Random isotopes in a harmonic triangular tube: the zero-point energy

Atoms of mass 1 on the infinite triangular tube (three legs, joined by a triangle of rungs at every step) have one displacement x each. A site has 2 leg bonds and 2 rung bonds. A bond costs ½K(x_i − x_j)², with K = 2 (leg) and 1 (rung), and each site has a tether x². Independently, with probability 1/3, each atom has its mass multiplied by 4.
Bound the quantum ground-state energy per atom, e, with ħ = 1.

Bounds and ranges, including those in percent, are rounded outwards (lower ends down, upper ends up). Gaps and other percentages come from the printed bounds.

Let ξ = 1 or 1/4 be the factor on an atom's inverse mass, so that ξ_k = ⟨ξᵏ⟩ = 3/4, 11/16, 43/64, 171/256, 683/1024. With D the force-constant matrix in mass-weighted coordinates, e = ½ tr √D per atom. This is 1.382443 to 1.382444 if every ξ = 1, and 0.691221 to 0.691222 if every ξ = 1/4. It is jointly concave in the ξ's and, as a trace norm, jointly convex in their square roots. By Jensen's inequality, the uniform crystal with ξ = 3/4 gives e ≤ 1.1973, and that with ξ = 25/36 = ⟨√ξ⟩² gives e ≥ 1.1520. The latter is also the energy of two pure domains, up to rounding.

At most μ₀ = 1 mode per atom can have ω > 0. The moments μ_k = tr Dᵏ per atom are sums over closed walks on the atoms. Staying has the weight 8/m, and stepping along a bond −K/m. Using one atom j times brings a factor ξ_j:
μ₁ = 8ξ₁ = 6
μ₂ = 64ξ₂ + 10ξ₁² = 397/8
μ₃ = 512ξ₃ + 240ξ₁ξ₂ − 2ξ₁³ = 14941/32
μ₄ = 4096ξ₄ + 2560ξ₁ξ₃ + 1314ξ₂² + 68ξ₁²ξ₂ + 32ξ₁⁴ = 599487/128
μ₅ = 32768ξ₅ + 25600ξ₁ξ₄ + 26960ξ₂ξ₃ + 2000ξ₁²ξ₃ + 1990ξ₁ξ₂² + 1200ξ₁³ξ₂ − 80ξ₁⁵ = 25049377/512

Now 2e sums ω over the modes, and μ_k sums ω²ᵏ. By Hölder's inequality, e ≤ ½√(μ₀μ₁) ≤ 1.2248 and e ≥ ½√(μ₁³/μ₂) ≥ 1.0431. Polynomials that are nonnegative for ω ≥ 0 and have no odd power beyond ω, summed over the modes, do better:
(ω − 1.5)²(ω − 3)²(ω² + 9ω + 24.75) = ω⁶ − 27ω⁴ + 379.6875ω² − 820.125ω + 501.1875 ≥ 0, so 1640.25e ≤ 501.1875μ₀ + 379.6875μ₁ − 27μ₂ + μ₃, or e ≤ 1.1623.
ω(ω − 2)²(ω − 3)²(31ω³ + 310ω² + 1111ω + 1500) = 31ω⁸ − 842ω⁶ + 8623ω⁴ − 50004ω² + 54000ω ≥ 0, so 108000e ≥ 50004μ₁ − 8623μ₂ + 842μ₃ − 31μ₄, or e ≥ 1.1116.

Such polynomials with n double roots need the moments up to μ_2n, and the best roots are Gauss nodes. The moments are exact, from an expansion in the fluctuations of ξ with the listed number of terms.
n | μ_2n/μ_(2n−1) | terms | e ≥ | e ≤ | gap/upper bound | seconds from n − 1 to n
2 | 10.0 | 332 | 1.121 | 1.161 | 3.4% | 0.002
3 | 10.8 | 1648 | 1.1449 | 1.1546 | 0.84% | 0.003
4 | 11.2 | 7348 | 1.15081 | 1.15366 | 0.25% | 0.01
5 | 11.5 | 29862 | 1.15231 | 1.15342 | 0.096% | 0.03
6 | 11.7 | 115950 | 1.15295 | 1.15335 | 0.035% | 0.2
8 | 11.9 | 1585912 | 1.153273 | 1.153321 | 0.0042% | 3
In all, 1.153273 ≤ e ≤ 1.153321.

The random mixture lies 0.107% to 0.112% above two pure domains, so zero-point motion strictly favours demixing. At other probabilities, with n = 7:
probability | μ₁ | μ₂ | e ≥ | e ≤ | excess over domains
0.1 | 7.4 | 66.55625 | 1.313811 | 1.313851 | 0.037% to 0.041%
0.25 | 6.5 | 55.602 | 1.210628 | 1.210731 | 0.081% to 0.091%
0.5 | 5 | 37.90625 | 1.038067 | 1.038274 | 0.11% to 0.14%
0.75 | 3.5 | 20.914 | 0.864845 | 0.865097 | 0.09% to 0.13%
0.9 | 2.6 | 11.05625 | 0.760653 | 0.760861 | 0.04% to 0.07%